Testing a local energy with a kink for a quartic-plus-sextic potential on the line

(a) A particle on the line has H = −d²/dx² + V with V = x⁶ − x⁴ (ħ²/2m = 1). E₀ is its lowest energy. It is claimed that ξ = exp(|x|/4 − 3x²/8 − |x|³/8) has Hξ/ξ ≥ C = 11/16 for x ≠ 0, and hence that E₀ ≥ C. Check the argument and its conclusion.
(b) As in (a), with V = 2x⁶ − x⁴, ξ = exp(|x|/4 − 9x²/16 − |x|³/6) and C = 17/16.

Bounds are rounded outwards (lower ones down, upper ones up). Gaps and percentages come from the rounded numbers as printed.

(a) The ground state has no node, so work among even states. By symmetry all formulas are written for x > 0.

With W = −ξ′/ξ = 3x²/8 + 3x/4 − 1/4 and U = V + W′ − W²,
  W′ = 3x/4 + 3/4 and W² = 9x⁴/64 + 9x³/16 + 3x²/8 − 3x/8 + 1/16
  U = x⁶ − 73x⁴/64 − 9x³/16 − 3x²/8 + 9x/8 + 11/16
  U − 11/16 = x⁶ − 73x⁴/64 − 9x³/16 − 3x²/8 + 9x/8 = x(x − 1)²(x³ + 2x² + 119x/64 + 9/8) + x³/32 + x²/64 ≥ 0
so the premise is right. But W jumps from 1/4 to −1/4 at the origin, which adds −(1/2)δ(x) to U. The argument proves only H + (1/2)δ(x) ≥ 11/16.

For real W(x), integrating ‖ψ′ + Wψ‖² by parts gives H = A†A + U, with A = d/dx + W and U = V + W′ − W² (W(0) = 0 leaves no boundary term). As A†A ≥ 0, E₀ ≥ inf U, and a number lies under U if the difference can be written with no negative term. With W = bx³ + ax, U = (1 − b²)x⁶ − (2ab + 1)x⁴ + (3b − a²)x² + a, and inf U is largest near a = 0.718 and b = 0.503. For W = x³/2 + 29x/40,
  W′ = 3x²/2 + 29/40 and W² = x⁶/4 + 29x⁴/40 + 841x²/1600
  U = 3x⁶/4 − 69x⁴/40 + 1559x²/1600 + 29/40
  U − 7/10 = 3x⁶/4 − 69x⁴/40 + 1559x²/1600 + 1/40 = (3/4)x²(x² − 7/6)² + (1/40)(x² − 1)² + 17x²/4800 ≥ 0
so E₀ ≥ 7/10 = 0.7. That exceeds C, so the conclusion happens to be true.

Upper bound. The mean energy of any trial state is at least E₀. The state ψ = e^(−ax²/2) has ⟨xⁿ⁺²⟩/⟨xⁿ⟩ = (n + 1)/(2a), and kinetic energy a/2. So ⟨H⟩ = a/2 + 15/(8a³) − 3/(4a²), which has a minimum near a = 1.59, and a = 3/2 gives E₀ ≤ 3/4 + 5/9 − 1/3 = 35/36 < 0.973.

A more flexible state does better. Take ψ = (1 + x²)φ with φ = e^(−5x²/4), so that ψ′/φ = −5x³/2 − x/2. Averaging over the normalized φ², ⟨xⁿ⁺²⟩/⟨xⁿ⟩ = (n + 1)/5, so ⟨x²⟩ = 1/5, ⟨x⁴⟩ = 3/25, ⟨x⁶⟩ = 3/25, ⟨x⁸⟩ = 21/125 and ⟨x¹⁰⟩ = 189/625. Then
  norm = ⟨x⁴ + 2x² + 1⟩ = 3/25 + 2/5 + 1 = 38/25
  kinetic = ⟨25x⁶/4 + 5x⁴/2 + x²/4⟩ = 3/4 + 3/10 + 1/20 = 11/10
  potential = ⟨x¹⁰ + x⁸ − x⁶ − x⁴⟩ = 189/625 + 21/125 − 3/25 − 3/25 = 144/625
and E₀ ≤ (11/10 + 144/625)/(38/25) = 1663/1900 < 0.876.

So 0.700 ≤ E₀ ≤ 0.876, a gap of 18% of the zero-point energy (1.00). Numerically (uncertified) E₀ ≈ 0.8532. On the same scale the lower bound misses it by 15%, and the upper bounds 0.973 and 0.876 by 12% and 2.3%. C = 0.6875 lies below the numerical E₀ by 17% of that scale.

(b) With W = −ξ′/ξ = x²/2 + 9x/8 − 1/4 and U = V + W′ − W²,
  W′ = x + 9/8 and W² = x⁴/4 + 9x³/8 + 65x²/64 − 9x/16 + 1/16
  U = 2x⁶ − 5x⁴/4 − 9x³/8 − 65x²/64 + 25x/16 + 17/16
  U − 17/16 = 2x⁶ − 5x⁴/4 − 9x³/8 − 65x²/64 + 25x/16 = x(x − 7/8)²(2x³ + 7x²/2 + 107x/32 + 65/32) + (1/64)x(x − 43/64)² + 71x/262144 ≥ 0
so the premise is right. But W jumps from 1/4 to −1/4 at the origin, which adds −(1/2)δ(x) to U. The argument proves only H + (1/2)δ(x) ≥ 17/16.

With W = kx³ + bx² + ax, U = (2 − k²)x⁶ − 2bkx⁵ − (2ak + b² + 1)x⁴ − 2abx³ + (3k − a²)x² + 2bx + a, and inf U is largest near a = 1.26, b = −0.545 and k = 1.17. For W = x³ − 2x²/5 + 6x/5,
  W′ = 3x² − 4x/5 + 6/5 and W² = x⁶ − 4x⁵/5 + 64x⁴/25 − 24x³/25 + 36x²/25
  U = x⁶ + 4x⁵/5 − 89x⁴/25 + 24x³/25 + 39x²/25 − 4x/5 + 6/5
  U − 27/25 = (x − 9/10)²[(x − 1/3)²(x² + 56x/27 + 4/3) + 161x³/135 + 53x²/243] + 733x⁴/24300 + 1961x³/121500 ≥ 0
so E₀ ≥ 27/25 = 1.08. That exceeds C, so the conclusion happens to be true.

Upper bound. The state ψ = e^(−ax²/2) has ⟨xⁿ⁺²⟩/⟨xⁿ⟩ = (n + 1)/(2a), and kinetic energy a/2. So ⟨H⟩ = a/2 + 15/(4a³) − 3/(4a²), which has a minimum near a = 2.01, and a = 2 gives E₀ ≤ 1 + 15/32 − 3/16 = 41/32 < 1.282.

A more flexible state does better. Take ψ = (1 + x²)φ with φ = e^(−3x²/2), so that ψ′/φ = −3x³ − x. Averaging over the normalized φ², ⟨xⁿ⁺²⟩/⟨xⁿ⟩ = (n + 1)/6, so ⟨x²⟩ = 1/6, ⟨x⁴⟩ = 1/12, ⟨x⁶⟩ = 5/72, ⟨x⁸⟩ = 35/432 and ⟨x¹⁰⟩ = 35/288. Then
  norm = ⟨x⁴ + 2x² + 1⟩ = 1/12 + 1/3 + 1 = 17/12
  kinetic = ⟨9x⁶ + 6x⁴ + x²⟩ = 5/8 + 1/2 + 1/6 = 31/24
  potential = ⟨2x¹⁰ + 3x⁸ − x⁴⟩ = 35/144 + 35/144 − 1/12 = 29/72
and E₀ ≤ (31/24 + 29/72)/(17/12) = 61/51 < 1.197.

So 1.080 ≤ E₀ ≤ 1.197, a gap of 9.7% of the zero-point energy (1.21). Numerically (uncertified) E₀ ≈ 1.1710. On the same scale the lower bound misses it by 7.5%, and the upper bounds 1.282 and 1.197 by 9.2% and 2.1%. C = 1.0625 lies below the numerical E₀ by 9.0% of that scale.